Spin conditions in density-matrix bounds: H₂BP with B–P at 3.2 Å, (6e, 6o)

The model geometry, chosen for the triplet, is planar C2v, with these bond lengths in Å: B–P 1.89; each B–H 1.21. Angle: H1–B–H2 119°. From there B–P is set to 3.2 Å, the pieces moving rigidly. H is the Coulomb Hamiltonian of 6 electrons in the 6 natural orbitals of a CASSCF/cc-pVDZ solution, averaged equally over ³A₂ and ¹A₁, with 8 inner orbitals (5 a₁, 1 b₁, 2 b₂) kept full. This finite model is defined by its integrals in double precision, and its lower bounds say nothing about the continuum.

Orbitals (C2v labels; main atomic weights; outer means beyond the valence shells):
1 (a₁): P 3s
2 (a₁): σ(B–P); P 3p 54%, B 2p 35%
3 (b₁): P 3pπ
4 (b₂): P 3p
5 (a₁): σ*(B–P); P 3p 46%, B 2p 38%
6 (b₁): outer P d

The determinant Φ with occupations |221100⟩ and unpaired spins up lies at −366.4032 hartree. E is H's lowest triplet eigenvalue, in millihartree (mEh) from there, and −E will be called the correlation energy. How much does each way of imposing the spin tighten the lower bound, and can the bounds order the triplet and the singlet of this H?

Energy bounds are rounded outwards (lower ones down, upper ones up). The gaps and percentages that follow come from the printed numbers.

⟨H⟩ is linear in the one- and two-electron density matrices (the moments), so its minimum under conditions that every state obeys is a lower bound, here certified in interval arithmetic. The minimizing moments are called the optimum. With annihilators a, occupations n = a†a and their total N, ⟨B†B⟩ ≥ 0 for any linear combination B of monomials aa (D), a†a† (Q) or a†a (G). For aaa (T1) or a†aa (T2), the three-electron terms cancel in ⟨B†B + BB†⟩ ≥ 0. T2′ is ⟨B†B + CC†⟩ ≥ 0, where C is of type a†aa and B adds single annihilators to it.

Full CI (48 ³A₂ functions) gives a state Ψ with the leading weights |221100⟩ 0.717, |201120⟩ 0.138, |211110⟩ 0.133, |112101⟩ 0.0039, |120111⟩ 0.0035, |110121⟩ 0.0013 and occupations 1.987, 1.582, 1.000, 1.000, 0.418, 0.012. Ψ proves E ≤ −80.391 and is numerically exact, so a lower bound's gap to that is its own slack. The lowest singlet (¹A₁, led by |222000⟩ 0.518, |220200⟩ 0.323) is at most −20.521, the lowest quintet (⁵A₂, led by |211110⟩ 0.987, |112101⟩ 0.0033) is at most −50.0 and the lowest septet (⁷B₂, led by |111111⟩ 1.00) is at most 671.0.

With only ⟨X(N − 6)⟩ = 0, for X = 1 or a†a, every spin is admitted. ⟨X(S_z − 1)⟩ = 0 admits every S ≥ 1. ⟨S²⟩ = 2 on spin-averaged moments admits mixtures, such as 2/3 singlet and 1/3 quintet (2/3×0 + 1/3×6 = 2). Those trial states give 2/3×(−20.521) + 1/3×(−50.0) ≈ −30.3, which is above E, so this mixture does no harm. One can also fix ⟨S²⟩ together with any S_z of the triplet. In the top component, S_z = 1, which is Ψ's and has 4 ↑ and 2 ↓ electrons, ⟨S₋S₊⟩ = 2 − 1×2 = 0, so ⟨XS₊⟩ = 0 as well.

Lower bounds on E, with gaps over the correlation energy:
imposed | moments | DQG | DQG+T1 | DQG+T1+T2′ | seconds | ⟨S²⟩ at DQG
no spin | 135 | −94.76 (18%) | −84.72 (5.4%) | −80.748 (0.44%) | 0.03/0.06/0.2 | 1.93
S², averaged | 135 | −94.73 (18%) | −83.15 (3.4%) | −80.729 (0.42%) | 0.03/0.06/0.2 | 2.00
S_z = 1 alone | 314 | −83.88 (4.3%) | −80.973 (0.72%) | −80.437 (0.057%) | 0.09/0.2/0.8 | 2.04
S², S_z = 0 | 314 | −93.94 (17%) | −82.67 (2.8%) | −80.662 (0.34%) | 0.08/0.1/0.8 | 2.00
S², S_z = 1, S₊ | 314 | −83.57 (4.0%) | −80.929 (0.67%) | −80.417 (0.032%) | 0.09/0.2/0.8 | 2.00

The top component closes 78% of the averaged DQG gap. In a true triplet, the projection theorem gives that component's n↑, n↓ = n/2 ± 1/2 ⟨s·S⟩ for an orbital with occupation n and spin s. At the DQG optima (uncertified):
orbital | n↑, n↓ in Ψ | top component | averaged n | averaged ⟨s·S⟩ | implied n↑, n↓
1 | 0.998, 0.990 | 0.995, 0.988 | 1.977 | −0.002 | 0.988, 0.990
2 | 0.823, 0.759 | 0.827, 0.758 | 1.609 | 0.025 | 0.817, 0.792
3 | 0.960, 0.040 | 0.957, 0.047 | 1.009 | 0.952 | 0.981, 0.029
4 | 0.968, 0.032 | 0.969, 0.031 | 0.991 | 1.005 | 0.998, −0.007
5 | 0.241, 0.177 | 0.241, 0.174 | 0.392 | 0.023 | 0.208, 0.185
6 | 0.010, 0.002 | 0.012, 0.003 | 0.021 | −0.004 | 0.009, 0.013
No triplet has n₄↓ = −0.007.

With S_z = 1 alone, the DQG optimum breaks ⟨XS₊⟩ = 0 for X = a†₃↓a₃↑.
term of XS₊ | Ψ | that optimum
a†₁↑a†₃↓a₃↑a₁↓ | 0.000 | 0.001
a†₂↑a†₃↓a₃↑a₂↓ | −0.034 | −0.032
n₃↓ − n₃↑n₃↓ | 0.035 | 0.045
a†₃↓a†₄↑a₄↓a₃↑ | 0.033 | 0.039
a†₃↓a†₅↑a₅↓a₃↑ | −0.034 | −0.032
a†₃↓a†₆↑a₆↓a₃↑ | 0.000 | 0.001
sum | 0.000 | 0.022

Even in the top component, the DQG optimum violates T1, for example on orbitals 1 [P 3s], 2 [σ(B–P)], 5 [σ*(B–P)] and 6 [outer P d]. Take B₁ = a₆↑a₅↑a₂↓ and B₂ = a₆↑a₁↓a₁↑ (braces are anticommutators).
rounded mean of | Ψ | DQG
{B₁†, B₁} = n₂↓n₅↑n₆↑ + (1−n₂↓)(1−n₅↑)(1−n₆↑) = 1 − n₂↓ − n₅↑ − n₆↑ + n₂↓n₅↑ + n₂↓n₆↑ + n₅↑n₆↑ | 0.0352 | 0.0390
{B₂†, B₂} = n₁↑n₁↓n₆↑ + (1−n₁↑)(1−n₁↓)(1−n₆↑) | 0.0007 | 0.0000
{B₁†, B₂} = [n₆↑ + (1−n₆↑)]a†₂↓a†₅↑a₁↓a₁↑ = a†₂↓a†₅↑a₁↓a₁↑ | 0.0033 | 0.0092
In the last column B₂ has a mean square of about zero, which by Cauchy–Schwarz leaves no room for such a cross term. For B = B₁ − 3B₂, ⟨B†B + BB†⟩ = 0.0390 + 9×0.0000 − 6×0.0092 = −0.0162, against 0.0217 in Ψ. Alone, this 2×2 block gives E ≥ −83.38, closing 6.0% of the gap.

There too, the DQG optimum violates T2, for example on orbitals 1 [P 3s], 2 [σ(B–P)], 3 [P 3pπ], 5 [σ*(B–P)] and 6 [outer P d]. Take B₁ = a†₆↑a₂↓a₂↑, B₂ = a†₁↓a₃↓a₂↓ and B₃ = a†₆↑a₅↓a₅↑, with {B₂†, B₃} = 0.
rounded mean of | Ψ | DQG
{B₁†, B₁} = n₂↑n₂↓(1−n₆↑) + (1−n₂↑)(1−n₂↓)n₆↑ = n₆↑ + n₂↑n₂↓ − n₂↑n₆↑ − n₂↓n₆↑ | 0.7199 | 0.7250
{B₂†, B₂} = (1−n₁↓)n₂↓n₃↓ + n₁↓(1−n₂↓)(1−n₃↓) | 0.2058 | 0.1990
{B₃†, B₃} = n₅↑n₅↓(1−n₆↑) + (1−n₅↑)(1−n₅↓)n₆↑ | 0.1427 | 0.1342
{B₁†, B₂} = −[n₂↓ + (1−n₂↓)]a†₁↓a†₂↑a₆↑a₃↓ = −a†₁↓a†₂↑a₆↑a₃↓ | −0.0525 | −0.0623
{B₁†, B₃} = [(1−n₆↑) + n₆↑]a†₂↑a†₂↓a₅↓a₅↑ = a†₂↑a†₂↓a₅↓a₅↑ | −0.3150 | −0.3128
For B = 3B₁ + B₂ + 7B₃, the last column gives ⟨B†B + BB†⟩ = 9×0.7250 + 0.1990 + 49×0.1342 − 6×0.0623 − 42×0.3128 = −0.2116, against 0.1322 in Ψ. Alone, this 3×3 block gives E ≥ −83.48, closing 2.8% of the gap.

With averaged moments, the DQG optimum violates T1, for example on orbitals 2 [σ(B–P)], 4 [P 3p] and 5 [σ*(B–P)]. Take B₁ = a₄↑a₂↓a₂↑ and B₂ = a₅↑a₄↓a₂↑.
rounded mean of | averaged Ψ | DQG
{B₁†, B₁} = n₂↑n₂↓n₄↑ + (1−n₂↑)(1−n₂↓)(1−n₄↑) = 1 − n₂↑ − n₂↓ − n₄↑ + n₂↑n₂↓ + n₂↑n₄↑ + n₂↓n₄↑ | 0.431 | 0.473
{B₂†, B₂} = n₂↑n₄↓n₅↑ + (1−n₂↑)(1−n₄↓)(1−n₅↑) | 0.069 | 0.010
{B₁†, B₂} = [n₂↑ + (1−n₂↑)]a†₂↓a†₄↑a₅↑a₄↓ = a†₂↓a†₄↑a₅↑a₄↓ | −0.147 | −0.128
In the last column the cross term's size exceeds the Cauchy–Schwarz limit √(0.473×0.010) = 0.069. For B = B₁ + 3B₂, ⟨B†B + BB†⟩ = 0.473 + 9×0.010 − 6×0.128 = −0.205, against 0.170 in the averaged Ψ.

The singlet is bounded with averaged moments and ⟨S²⟩ = 0. With the top component's bounds and the two trial energies, that encloses its height above the triplet.
conditions | singlet ≥ | at least | at most
DQG | −37.45 | −37.45 − (−80.391) = 42.941 | −20.521 − (−83.57) = 63.049
DQG+T1 | −27.36 | −27.36 − (−80.391) = 53.031 | −20.521 − (−80.929) = 60.408
DQG+T1+T2′ | −21.101 | −21.101 − (−80.391) = 59.290 | −20.521 − (−80.417) = 59.896
DQG proves that the triplet is the lower of the two in these orbitals, and the last rung pins the splitting to a width of 0.606, or 1.0% of the trial energies' difference.